Two-electron density-matrix bounds for PNS, (12e, 10o)

The model geometry is linear, with these bond lengths in Å: P–N 1.52; N–S 1.56. H is the Coulomb Hamiltonian of 12 electrons in the 10 natural orbitals of a ¹A₁ CASSCF/def2-SVP solution, with 13 inner orbitals (9 a₁, 2 b₁, 2 b₂) kept full. This finite model is defined by its integrals in double precision, and its lower bounds say nothing about the continuum.

Orbitals (C2v labels; main atomic weights):
1 (a₁): σ(P–N, N–S); N 2s 58%, P 3p 26%
2 (b₁), 3 (b₂): π(N–S); S 3p 64%, N 2p 35%
4 (a₁): σ(P–N, N–S); N 2p 55%, S 3p 30%
5 (b₁), 6 (b₂): mixed π; P 3p 51%, N 2p 29%
7 (b₁), 8 (b₂): π*(P–N, N–S); P 3p 47%, N 2p 35%
9 (a₁): σ*(N–S); S 3p 51%, N 2s 23%
10 (a₁): σ*(P–N); P 3p 47%, N 2p 23%

The determinant Φ with occupations |2222220000⟩ lies at −792.3671 hartree. E is H's lowest singlet eigenvalue, in millihartree (mEh) from there, and −E will be called the correlation energy. How closely does each positivity condition bound E, and what does it forbid?

Energy bounds are rounded outwards (lower ones down, upper ones up). The gaps and percentages that follow come from the printed numbers, and are rounded down where marked ≥.

⟨H⟩ is linear in the one- and two-electron density matrices (the moments), so its minimum under conditions that every state obeys is a lower bound, here certified in interval arithmetic. The minimizing moments are called the optimum. With annihilators a, occupations n = a†a and their total N, ⟨B†B⟩ ≥ 0 for any linear combination B of monomials aa (D), a†a† (Q) or a†a (G). For aaa (T1) or a†aa (T2), the three-electron terms cancel in ⟨B†B + BB†⟩ ≥ 0. The moments are spin-invariant, and obey the sum rules ⟨X(N − 12)⟩ = ⟨XS_z⟩ = 0 for X = 1 or a†a. So the 12 electrons form 21 singlet and 45 triplet pairs, and the 8 holes 10 and 18. The 755 distinct moments fill blocks of these sizes.
operators | A₁ | A₂ | B₁ | B₂
D, Q, spin 0 | 22 | 9 | 12 | 12
D, Q, spin 1 | 12 | 9 | 12 | 12
G, spin 0 | 34 | 18 | 24 | 24
G, spin 1 | 34 | 18 | 24 | 24
T1, spin 1/2 | 92 | 72 | 83 | 83
T1, spin 3/2 | 28 | 36 | 28 | 28
T2, spin 1/2 | 280 | 216 | 252 | 252
T2, spin 3/2 | 120 | 108 | 111 | 111

H couples Φ by V = 174 mEh to a function with occupations |2222111100⟩ that lies Δ = 688 above it, so those two alone reach about Δ/2 − √(V² + Δ²/4) = −42. Full CI (3,588 ¹A₁ functions) gives a state Ψ with the leading weights |2222220000⟩ 0.871, |2222111100⟩ 0.025, |2222022000⟩ 0.020, |2222200200⟩ 0.020, |2112221100⟩ 0.0084, |2121221010⟩ 0.0046 and occupations 1.980, 1.969, 1.969, 1.969, 1.918, 1.918, 0.113, 0.113, 0.030, 0.022. Ψ proves E ≤ −170.914 and is numerically exact, so a lower bound's gap to that is its own slack. Among cheaper upper bounds, CISD (97 functions) gives −149, CISDT (473 functions) gives −156.3 and CISDTQ (1,435 functions) gives −169.57.

In the ladder, Pauli caps each spin orbital at one electron. An eigenvalue is the least value of a condition's mean square over B with coefficients of norm 1, and the last column has those below −10⁻⁵ of the next two conditions, at each optimum.
conditions | E ≥ | gap | gap over −E | seconds | eigenvalues
D | −9622 | 9451.086 | 5530% | 0.2 | Q −4.7, G −28
D+Pauli | −7103 | 6932.086 | 4056% | 0.2 | Q −1.0, G −8.1
DQ | −1191 | 1020.086 | 597% | 0.2 | G −1.9, T1 −0.37
DG | −221.2 | 50.286 | 29% | 0.4 | Q −0.11, T1 −0.099
DQG | −194.8 | 23.886 | 14% | 0.4 | T1 −0.013, T2 −0.015
DQG+T1 | −185.80 | 14.886 | 8.7% | 0.9 | T2 −0.0097
DQG+T2 | −172.826 | 1.912 | 1.1% | 7.0 | –
DQG+T1+T2 | −172.826 | 1.912 | 1.1% | 7.6 | –

D alone lets orbital 1 [σ(P–N, N–S)] hold 5.32 electrons, and Pauli closes 27% of the D gap.

The D+Pauli optimum violates Q, for example on orbitals 1 [σ(P–N, N–S)], 3 [π(N–S)], 4 [σ(P–N, N–S)] and 6 [mixed π]. Take B₁ = a†₃↑a†₆↑ and B₂ = a†₁↑a†₄↑.
rounded mean of | Ψ | D+Pauli
B₁†B₁ = (1−n₃↑)(1−n₆↑) = 1 − n₃↑ − n₆↑ + n₃↑n₆↑ | 0.000 | 0.894
B₂†B₂ = (1−n₁↑)(1−n₄↑) = 1 − n₁↑ − n₄↑ + n₁↑n₄↑ | 0.001 | −0.155
B₁†B₂ = a₆↑a₃↑a†₁↑a†₄↑ = a†₁↑a†₄↑a₆↑a₃↑ | 0.000 | −1.040
The last column's −0.155 for B₂ is already impossible, and the cross term makes it worse. For B = B₁ + B₂, ⟨B†B⟩ = 0.894 − 0.155 − 2×1.040 = −1.341, against 0.001 in Ψ. In all, Q closes 85% of the D+Pauli gap. Imposing this 2×2 block alone gives E ≥ −7070, or 0.6% of the gain from Q. All of Q on these 4 orbitals gives E ≥ −6356, or 13% of that gain.

The DQ optimum violates G, for example on orbitals 5, 6 [mixed π] and 7, 8 [π*(P–N, N–S)]. Take B₁ = a†₆↓a₈↓ and B₂ = a†₅↑a₇↑.
rounded mean of | Ψ | DQ
B₁†B₁ = (1−n₆↓)n₈↓ = n₈↓ − n₆↓n₈↓ | 0.039 | −0.005
B₂†B₂ = (1−n₅↑)n₇↑ = n₇↑ − n₅↑n₇↑ | 0.039 | −0.005
B₁†B₂ = a†₈↓a₆↓a†₅↑a₇↑ = −a†₅↑a†₈↓a₇↑a₆↓ | 0.019 | −0.229
The last column's −0.005 for B₁ is already impossible, and the cross term makes it worse. For B = B₁ + B₂, ⟨B†B⟩ = −0.005 − 0.005 − 2×0.229 = −0.468, against 0.116 in Ψ. In all, G closes 98% of the DQ gap. Imposing this 2×2 block alone gives E ≥ −1189, or 0.2% of the gain from G. All of G on these 4 orbitals gives E ≥ −1163, or 2.8% of that gain.

The DG optimum violates Q, for example on orbitals 2 [π(N–S)], 5 [mixed π] and 7 [π*(P–N, N–S)]. Take B₁ = a†₇↑a†₇↓, B₂ = a†₅↑a†₅↓ and B₃ = a†₂↑a†₂↓.
rounded mean of | Ψ | DG
B₁†B₁ = (1−n₇↑)(1−n₇↓) = 1 − n₇↑ − n₇↓ + n₇↑n₇↓ | 0.918 | 0.898
B₂†B₂ = (1−n₅↑)(1−n₅↓) = 1 − n₅↑ − n₅↓ + n₅↑n₅↓ | 0.024 | 0.031
B₃†B₃ = (1−n₂↑)(1−n₂↓) = 1 − n₂↑ − n₂↓ + n₂↑n₂↓ | 0.005 | 0.003
B₁†B₂ = a₇↓a₇↑a†₅↑a†₅↓ = a†₅↑a†₅↓a₇↓a₇↑ | −0.142 | −0.189
B₁†B₃ = a₇↓a₇↑a†₂↑a†₂↓ = a†₂↑a†₂↓a₇↓a₇↑ | −0.060 | −0.116
B₂†B₃ = a₅↓a₅↑a†₂↑a†₂↓ = a†₂↑a†₂↓a₅↓a₅↑ | 0.009 | −0.009
For B = B₁ + 2B₂ + 2B₃, the last column gives ⟨B†B⟩ = 0.898 + 4×0.031 + 4×0.003 − 4×0.189 − 4×0.116 − 8×0.009 = −0.258, against 0.298 in Ψ. In all, Q closes 52% of the DG gap. Imposing this 3×3 block alone gives E ≥ −220.5, or 2.7% of the gain from Q. All of Q on these 3 orbitals gives E ≥ −219.4, or 6.8% of that gain.

The DQG optimum violates T1, for example on orbitals 1, 4 [σ(P–N, N–S)] and 10 [σ*(P–N)]. Take B₁ = a₁₀↑a₁↓a₁↑ and B₂ = a₁₀↑a₄↑a₁↓ (braces are anticommutators).
rounded mean of | Ψ | DQG
{B₁†, B₁} = n₁↑n₁↓n₁₀↑ + (1−n₁↑)(1−n₁↓)(1−n₁₀↑) = 1 − n₁↑ − n₁↓ − n₁₀↑ + n₁↑n₁↓ + n₁↑n₁₀↑ + n₁↓n₁₀↑ | 0.0071 | 0.0105
{B₂†, B₂} = n₁↓n₄↑n₁₀↑ + (1−n₁↓)(1−n₄↑)(1−n₁₀↑) | 0.0040 | 0.0006
{B₁†, B₂} = −[n₁↓n₁₀↑ − (1−n₁↓)(1−n₁₀↑)]a†₁↑a₄↑ = (1 − n₁↓ − n₁₀↑)a†₁↑a₄↑ | −0.0042 | −0.0063
In the last column the cross term's size exceeds the Cauchy–Schwarz limit √(0.0105×0.0006) = 0.0025. For B = B₁ + 2B₂, ⟨B†B + BB†⟩ = 0.0105 + 4×0.0006 − 4×0.0063 = −0.0123, against 0.0063 in Ψ. In all, T1 closes 38% of the DQG gap. Imposing this 2×2 block alone gives E ≥ −194.4, or 4.4% of the gain from T1. All of T1 on these 3 orbitals gives E ≥ −194.2, or 6.7% of that gain.

The DQG optimum violates T2, for example on orbitals 4 [σ(P–N, N–S)], 9 [σ*(N–S)] and 10 [σ*(P–N)]. Take B₁ = a†₉↓a₁₀↑a₄↑ and B₂ = a†₉↓a₉↑a₄↑.
rounded mean of | Ψ | DQG
{B₁†, B₁} = n₄↑(1−n₉↓)n₁₀↑ + (1−n₄↑)n₉↓(1−n₁₀↑) = n₉↓ − n₄↑n₉↓ + n₄↑n₁₀↑ − n₉↓n₁₀↑ | 0.0074 | 0.0053
{B₂†, B₂} = n₄↑n₉↑(1−n₉↓) + (1−n₄↑)(1−n₉↑)n₉↓ | 0.0046 | 0.0013
{B₁†, B₂} = [n₄↑(1−n₉↓) − (1−n₄↑)n₉↓]a†₁₀↑a₉↑ = (n₄↑ − n₉↓)a†₁₀↑a₉↑ | −0.0045 | −0.0051
In the last column the cross term's size exceeds the Cauchy–Schwarz limit √(0.0053×0.0013) = 0.0026. For B = B₁ + B₂, ⟨B†B + BB†⟩ = 0.0053 + 0.0013 − 2×0.0051 = −0.0036, against 0.0030 in Ψ. In all, T2 closes 92% of the DQG gap. Imposing this 2×2 block alone gives E ≥ −194.5, or 1.4% of the gain from T2. All of T2 on these 3 orbitals gives E ≥ −194.3, or 2.3% of that gain.

T2 closes 87% of the DQG+T1 gap. Its eigenvalue −0.0097 at that optimum belongs to B = 0.42 a†₆↑a₈↑a₃↑ + 0.32 a†₆↓a₈↑a₃↓ − 0.29 a†₅↓a₈↑a₂↓ − 0.25 a†₅↑a₈↑a₂↑ + 0.22 a†₅↑a₇↑a₃↑ + …

The optima's moments, here and above, are uncertified. In this selection, n with no arrow counts both spins, and S is an orbital's spin.
rounded mean of | Ψ | DQG+T1+T2 | DQG+T1 | DQG | DQ
n₁ | 1.980 | 1.980 | 1.977 | 1.973 | 1.714
n₂, n₃ | 1.969 | 1.968 | 1.960 | 1.961 | 1.641
n₄ | 1.969 | 1.968 | 1.968 | 1.965 | 1.648
n₅, n₆ | 1.918 | 1.914 | 1.902 | 1.897 | 1.461
n₇, n₈ | 0.113 | 0.118 | 0.134 | 0.140 | 0.662
n₉ | 0.030 | 0.031 | 0.038 | 0.039 | 0.601
n₁₀ | 0.022 | 0.023 | 0.026 | 0.028 | 0.509
a†₇↑a†₇↓a₅↓a₅↑ | −0.142 | −0.145 | −0.159 | −0.164 | −0.249
a†₇↑a†₇↓a₂↓a₂↑ | −0.060 | −0.060 | −0.071 | −0.064 | −0.166
a†₉↑a†₉↓a₄↓a₄↑ | −0.048 | −0.049 | −0.057 | −0.064 | −0.115
S₅·S₇ | −0.020 | −0.019 | −0.021 | −0.018 | 0.202
S₂·S₇ | −0.013 | −0.013 | −0.012 | −0.013 | 0.012

So −172.826 ≤ E ≤ −170.914. CISD provably holds at least 149/194.8 ≥ 76.4% of the correlation energy by DQG, and 149/172.826 ≥ 86.2% by DQG+T1+T2.